Ground-state bootstrap of an anharmonic well in a magnetic field

A spinless particle of unit mass and charge moves in ℝ², with ħ = 1, in a uniform field B = 0.5 across the plane. H = ½(p − A)² + V, with A = ½B(−y, x) and
  V = 0.5(x² + y²) − 0.1(x² + y²)² + 0.25(x² + y²)³.
Bound the ground energy E₀ on both sides.

Bounds, including those on V and trial energies, are rounded outwards (lower ones down, upper ones up). Widths and growth factors come from the printed numbers, and keep two significant digits.

Expanded,
  H = 0.5p_x² + 0.5p_y² − 0.25xp_y + 0.25yp_x + 0.25x⁶ + 0.75x⁴y² + 0.75x²y⁴ + 0.25y⁶ − 0.1x⁴ − 0.2x²y² − 0.1y⁴ + 0.53125x² + 0.53125y².
Means are averaged over the symmetries (x, y) → (−x, −y); y → −y with complex conjugation; (x, y) → (y, −x). H also conserves xp_y − yp_x. The equations of motion are
  i[H, x] = p_x + 0.25y
  i[H, y] = p_y − 0.25x
  i[H, p_x] = 0.25p_y − 1.5x⁵ − 3x³y² − 1.5xy⁴ + 0.4x³ + 0.4xy² − 1.0625x
  i[H, p_y] = −0.25p_x − 1.5x⁴y − 3x²y³ − 1.5y⁵ + 0.4x²y + 0.4y³ − 1.0625y
and stationarity gives
  O = xp_x: (80⟨p_x²⟩ + 20⟨xp_y⟩ + 20⟨yp_x⟩ − 120⟨x⁶⟩ − 240⟨x⁴y²⟩ − 120⟨x²y⁴⟩ + 32⟨x⁴⟩ + 32⟨x²y²⟩ − 85⟨x²⟩)/80 = 0
  O = yp_y: (80⟨p_y²⟩ − 20⟨xp_y⟩ − 20⟨yp_x⟩ − 120⟨x⁴y²⟩ − 240⟨x²y⁴⟩ − 120⟨y⁶⟩ + 32⟨x²y²⟩ + 32⟨y⁴⟩ − 85⟨y²⟩)/80 = 0
No operator lowers the ground energy, so ⟨O†[H, O]⟩ ≥ 0:
  O = x − iy: −⟨xp_y⟩ + ⟨yp_x⟩ + 0.25⟨x²⟩ + 0.25⟨y²⟩ + 1 ≥ 0
  O = p_x + ip_y: (−20⟨p_x²⟩ − 20⟨p_y²⟩ + 120⟨x⁵p_y⟩ − 120⟨x⁴yp_x⟩ + 240⟨x³y²p_y⟩ − 240⟨x²y³p_x⟩ + 120⟨xy⁴p_y⟩ − 120⟨y⁵p_x⟩ − 32⟨x³p_y⟩ + 32⟨x²yp_x⟩ − 32⟨xy²p_y⟩ + 32⟨y³p_x⟩ + 85⟨xp_y⟩ − 85⟨yp_x⟩ + 360⟨x⁴⟩ + 720⟨x²y²⟩ + 360⟨y⁴⟩ − 64⟨x²⟩ − 64⟨y²⟩ + 85)/80 ≥ 0
  O = p_x − ip_y: (20⟨p_x²⟩ + 20⟨p_y²⟩ − 120⟨x⁵p_y⟩ + 120⟨x⁴yp_x⟩ − 240⟨x³y²p_y⟩ + 240⟨x²y³p_x⟩ − 120⟨xy⁴p_y⟩ + 120⟨y⁵p_x⟩ + 32⟨x³p_y⟩ − 32⟨x²yp_x⟩ + 32⟨xy²p_y⟩ − 32⟨y³p_x⟩ − 85⟨xp_y⟩ + 85⟨yp_x⟩ + 360⟨x⁴⟩ + 720⟨x²y²⟩ + 360⟨y⁴⟩ − 64⟨x²⟩ − 64⟨y²⟩ + 85)/80 ≥ 0
  O = p_x − ix: (−160⟨p_x²⟩ + 40⟨xp_y⟩ − 40⟨yp_x⟩ − 240⟨x⁶⟩ − 480⟨x⁴y²⟩ − 240⟨x²y⁴⟩ + 664⟨x⁴⟩ + 784⟨x²y²⟩ + 120⟨y⁴⟩ − 266⟨x²⟩ − 32⟨y²⟩ + 165)/160 ≥ 0
  O = p_y − iy: (−160⟨p_y²⟩ + 40⟨xp_y⟩ − 40⟨yp_x⟩ − 240⟨x⁴y²⟩ − 480⟨x²y⁴⟩ − 240⟨y⁶⟩ + 120⟨x⁴⟩ + 784⟨x²y²⟩ + 664⟨y⁴⟩ − 32⟨x²⟩ − 266⟨y²⟩ + 165)/160 ≥ 0
Products of x and p are Weyl-ordered.

The lowest Landau level and V ≥ −0.001, which a sum of squares proves, give E₀ ≥ 0.249. With mixed moments, H equals 1.28 + v†Gv, where the positive pivots of G's Gaussian elimination show that it is a sum of squares:
  v = (p_y, ip_x, iy³, ix²y, x³, iy, x), G = [0.5, −0.076, −0.175, −0.283, 0, −0.587, −0.125; −0.076, 0.5, 0, 0, 0.115, 0.125, 0.693; −0.175, 0, 0.25, 0.375, −0.0063, −0.05, 0.007; −0.283, 0, 0.375, 0.75, −0.01, −0.1, 0.011; 0, 0.115, −0.0063, −0.01, 0.25, 0.008, −0.05; −0.587, 0.125, −0.05, −0.1, 0.008, 1.05625, 0.195; −0.125, 0.693, 0.007, 0.011, −0.05, 0.195, 1.15925], pivots ≈ 0.50, 0.49, 0.19, 0.19, 0.22, 0.0029, 0.0016
So E₀ ≥ 1.28.

By themselves, squares O†O with O above weight 3 add nothing, since their leading terms can't cancel. They count in the rows that impose both ⟨O†O⟩ ≥ 0 and ⟨O†[H, O]⟩ ≥ 0. The weights are 1 for x and y and 3 for each momentum. The table has the least and greatest ⟨H⟩ that the constraints allow, for all O up to a weight, from exactly checked semidefinite duals. The width between them is relative to E₀ − min V ≈ 1.35.

constraints | free moments | lower | upper | width | seconds
squares only | 9 | 1.296 | none | — | 0.01
both, weight 3 | 11 | 1.296 | 1.64 | 0.25 | 0.03
both, weight 4 | 18 | 1.336 | 1.371 | 0.026 | 0.06
both, weight 5 | 28 | 1.35355 | 1.3560 | 0.0018 | 0.1
both, weight 6 | 37 | 1.354483 | 1.354572 | 6.6×10⁻⁵ | 0.5
both, weight 7 | 52 | 1.35451371 | 1.35451379 | 5.9×10⁻⁸ | 1

A trial state with 46 oscillator states a mode gives E₀ ≤ 1.35451374. With constraints left out at weight 5, each bound's distance from the opposite end of the best interval, [1.35451371, 1.35451374], grows by the factor in brackets:

restriction | lower | upper
momenta appear in no product | 1.3478 (×7.0) | 1.64 (×190)
no O above weight 3 mixes variables | 1.337 (×18) | 1.436 (×55)
⟨O†[H, O]⟩ ≥ 0 only to weight 4, stationarity kept | 1.35355 (×1.0) | 1.366 (×7.7)
⟨O†O⟩ only to weight 4 | 1.337 (×18) | 1.370 (×10)

With ⟨H⟩ at most the trial state's energy, the constraints bound other means, beside uncertified values.

mean of | certified at weight 5 | an optimum with squares only
L = xp_y − yp_x | [−0.0005, 0.0006] | 0 within 10⁻⁴
x² + y² | [0.5858, 0.5888] | 0.60
(x² + y²)² | [0.6246, 0.6277] | 0.73

The trial states (x + iy)ᵐ exp(−(x² + y²)/4v) have energies
  m = 0: 0.25/v + 1.0625v − 0.8v² + 12v³ ≤ 1.391 at v = 0.27
  m = 1: 0.5/v − 0.25 + 2.125v − 2.4v² + 48v³ ≤ 2.869 at v = 0.24
At B = 0, weight 5 and a trial state put the ground energy in [1.3351, 1.3362], so the diamagnetic shift is in [0.01831, 0.01942]. In other fields, at weight 5:

B | E₀ | ⟨xp_y − yp_x⟩
0.25 | [1.3397, 1.3422] | [−0.0006, 0.0008]
0.75 | [1.3763, 1.3787] | [−0.0005, 0.0009]
1 | [1.4080, 1.4103] | [−0.0005, 0.0010]